Ground-state bootstrap of two coupled Kerr oscillators with two-photon driving

Bosonic modes a and b have, with no cut-off on the number of quanta,
  H = a†²a² + 2b†²b² − b†b + 2(b†² + b²) − (a†²b + b†a²).
Bound its lowest eigenvalue E₀ on both sides.

Bounds, including derived ones, are rounded outwards (lower ones down, upper ones up). Widths and growth factors come from the printed numbers, and keep two significant digits.

H conserves a†a + 2b†b modulo 4. Means are taken in a ground state, averaged over all phase rotations that fix H and complex conjugation, so they are real. The equations of motion are
  [a, H] = 2a†a² − 2a†b
  [b, H] = 4b†b² − a² + 4b† − b
Stationarity, ⟨[O, H]⟩ = 0, gives
  O = b²: 8⟨b†b³⟩ − 2⟨a²b⟩ + 2⟨b²⟩ + 8⟨b†b⟩ + 4 = 0
  O = b†a²: 4⟨a†b†a³⟩ − 4⟨b†²a²b⟩ + ⟨a†²a²⟩ − 4⟨a†b†ab⟩ − 4⟨a²b⟩ + 3⟨b†a²⟩ − 2⟨b†b⟩ = 0
No operator lowers the ground energy, so ⟨O†[H, O]⟩ ≥ 0:
  O = a: −2⟨a†²a²⟩ + 2⟨b†a²⟩ ≥ 0
  O = a†: 2⟨a†²a²⟩ − 2⟨b†a²⟩ + 4⟨a†a⟩ ≥ 0
  O = b: −4⟨b†²b²⟩ + ⟨b†a²⟩ − 4⟨b²⟩ + ⟨b†b⟩ ≥ 0
  O = b†: 4⟨b†²b²⟩ − ⟨b†a²⟩ + 4⟨b²⟩ + 7⟨b†b⟩ − 1 ≥ 0
  O = a†a: 4⟨b†a²⟩ ≥ 0
  O = a†b: 2⟨a†²b†a²b⟩ − 4⟨a†b†²ab²⟩ + ⟨a†b†a³⟩ − 2⟨b†²a²b⟩ − 4⟨a†ab²⟩ + 5⟨a†b†ab⟩ − 4⟨b†²b²⟩ + ⟨b†a²⟩ − 4⟨b²⟩ + ⟨b†b⟩ ≥ 0

For a short certificate, H equals −5.06 + Σ v†Gv, where the positive pivots of G's Gaussian elimination show that it is a sum of squares:
  v = (b², b†b, b†², 1), G = [0.9899, −0.2536, 0, 1.827; −0.2536, 0.9359, 0.2536, −1.61735; 0, 0.2536, 0.0742, −0.3342; 1.827, −1.61735, −0.3342, 4.9116], pivots ≈ 0.99, 0.87, 3.6×10⁻⁴, 0.022
    v†Gv = 2b†²b² + 2(b†² + b²) − 2.002b†b + 5.06
  v = (a², b), G = [1, −1; −1, 1.002], pivots ≈ 1.0, 0.0020
    v†Gv = a†²a² − (a†²b + b†a²) + 1.002b†b
So E₀ ≥ −5.06.

By themselves, squares O†O with O above degree 2 add nothing, since their leading terms can't cancel. They count in the rows that impose both ⟨O†O⟩ ≥ 0 and ⟨O†[H, O]⟩ ≥ 0. The table has the least and greatest ⟨H⟩ that the constraints allow, for all O up to a degree, from exactly checked semidefinite duals. The width between them is relative to 0.252, the best upper bound's gain over the best coherent state, whose energy is about −4.5.

constraints | free moments | lower | upper | width | seconds
squares only | 12 | −5.031 | none | — | 0.04
both, degree 2 | 19 | −5.031 | −1.719 | 13 | 0.1
both, degree 3 | 41 | −4.878 | −4.527 | 1.4 | 0.3
both, degree 4 | 72 | −4.75183 | −4.649 | 0.41 | 1
both, degree 5 | 117 | −4.751547646 | −4.674 | 0.31 | 9

A trial state with 30 oscillator states a mode gives E₀ ≤ −4.751547645. With constraints left out at degree 5, and a looser tolerance that alone can cost up to 3×10⁻⁹, each bound's distance from the opposite end of the best interval, [−4.751547646, −4.751547645], grows by the factor in brackets:

restriction | lower | upper
O above degree 2 only annihilates | −4.777 (×2.5×10⁷) | −4.559 (×2.5)
O above degree 2 has at most one creation operator | −4.751618 (×70000) | −4.655 (×1.2)
no O above degree 2 mixes modes | −4.779 (×2.7×10⁷) | −4.621 (×1.7)
⟨O†[H, O]⟩ ≥ 0 only to degree 4, stationarity kept | −4.751547653 (×8.0) | −4.661 (×1.2)
⟨O†O⟩ only to degree 4 | −4.751547695 (×50) | −4.661 (×1.2)

With ⟨H⟩ at most the trial state's energy, the constraints bound other means, beside uncertified values.

mean of | certified at degree 5 | an optimum with squares only
a†a | [1.43260, 1.43261] | 1.75
b†b | [1.56949, 1.56950] | 1.73
a†²a² | [1.41995, 1.41996] | 1.73
a†b†ab | [2.20335, 2.20336] | 3.02

The best coherent state, rounded to a = −0.8 − 0.8i and b = 1.2i, gives E₀ ≤ −4.486. The ratio ⟨a†²a²⟩/⟨a†a⟩² is in [0.6918, 0.6919], so the number distribution is narrower than Poisson's. The covariance of a†a and b†b is negative, in [−0.04514, −0.04509].